Ground state of 13 particles with the inverse-cube repulsion 1/r³ in a 2D Mexican-hat trap

13 identical classical particles move in 2 dimensions, each with the energy U = ρ⁴/4 − ρ²/2 at distance ρ from the centre. Each of the 78 pairs adds v = 1/r³, with r the straight-line distance. Enclose the lowest energy E₀ over all configurations.

Bounds, including the cost of any other n, are rounded outwards (lower ones down, upper ones up). Gaps come from the printed bounds.

The tangent in r² at r = 2.08 gives v ≥ 0.27781 − 0.038528r² (rounded outwards). As Σ_pairs r² ≤ 13 Σρ², each particle is left with U − 0.500864ρ² ≥ −1.0018, and E₀ ≥ 8.6. A regular 13-gon at ρ = 1.75 has the distances 0.838, 1.627, 2.321, 2.88, 3.273, 3.474. Unrounded, they give v = 1.70, 0.232, 0.0800, 0.0418, 0.0285, 0.0238, with U = 0.8135, so E₀ ≤ 38.0.

The best of 600 numerical descents (one mirror line), with its particles grouped by ρ, and with distances and energies from the unrounded positions:
particles | ρ | azimuths φ (°) | nearest r | ΣU | Σv within
3 | 0.69 to 0.7 | 60 180 300 | 1.12 to 1.13 | −0.5481 | 1.7302
10 | 1.63 to 1.81 | 0 36 72 108 144 180 216 252 288 324 | 1.04 to 1.09 | 7.7062 | 10.0943
Pairs between rows add 8.2318. The total, verified and rounded up, gives E₀ ≤ 27.215.

Let K(x, x′) = Σ_m K_m(ρ, ρ′) cos m(φ − φ′). If each K_m is a positive semidefinite form in a few functions of ρ, then Σ_ij K, with i = j included, is a sum of squares. Subtracting it and sharing the one-body terms among the pairs gives E₀ ≥ 78 min [v − 2K(x, x′) + W(x) + W(x′)] with W = [U − K(x, x)]/12. With functions adapted to the trial configuration above, a semidefinite program picks K at sampled positions, and the minimum is then bounded rigorously on small cells, and far out by the growth of U. Its dual, the relaxed optimum, is a pair distribution that no configuration need have. The table gives its (uncertified) particle count and mean ρ in zones cut midway between the rows above. Gaps are relative to 13a|v′(a)| = 33.7, with a = 1.05 the median nearest distance.
functions for m = 0, 1, … | relaxed optimum | lower bound | gap | seconds
3 1 1 1 | 0.78 at 0.7, 12.22 at 1.45 | 17.82 | 28% | 6.5
4 2 2 1 1 | 2.03 at 0.7, 10.97 at 1.64 | 22.20 | 15% | 7.1
5 3 3 2 2 2 1 1 | 3.2 at 0.74, 9.8 at 1.73 | 26.408 | 2.4% | 9.0
6 5 4 4 4 3 3 2 2 1 1 1 | 3.41 at 0.75, 9.59 at 1.75 | 27.095 | 0.36% | 14
8 7 6 6 5 5 5 4 4 3 3 2 2 2 1 1 1 | 3.32 at 0.73, 9.68 at 1.74 | 27.131 | 0.25% | 15

A harmonic costs nothing on a thin ring where its own sum vanishes. On the trial's largest row, the unrounded angles give Σ_ij cos m(φ − φ′) = 1×10⁻⁵, 5×10⁻⁶, 0.002, 0.001, 5×10⁻⁹, 0.002, 0.01, 7×10⁻⁵, 0.0009, 99.95, 0.002, 0.0002, 0.03, 0.01 for m = 1 to 14. Of the best kernel's gap of 0.084 (with shares from unrounded values), 46% is the trial's Σ_ij K, led by m = 0 (20%) and m = 6 (18%). Passing from sampled positions to whole cells loses 24%, and the rest is pairs above the minimum.

The number n of particles with ρ < 1.1875 is 3 in the trial and 3.32 in the best kernel's relaxed optimum. Once n is fixed, pairs with two, one or no particles there can have separate minima. For n = 3 a new kernel gives 3 × 0.279415 + 30 × 0.332284 + 45 × 0.364161 ≥ 27.194. One more kernel is made for n = 0 to 2 together and one for n = 4 to 13 together (64 s in all), and each n takes the best bound from any kernel, the earlier ones included:
n | E, at least
0 | 28.869
1 | 28.413
2 | 27.816
3 | 27.194
4 | 27.273
5 | 27.734
6 to 13 | 28.215
Every ground state thus has n = 3, and any other n costs at least 0.058 more. In all, 27.194 ≤ E₀ ≤ 27.215, a gap of 0.062% against the tangent's 55%.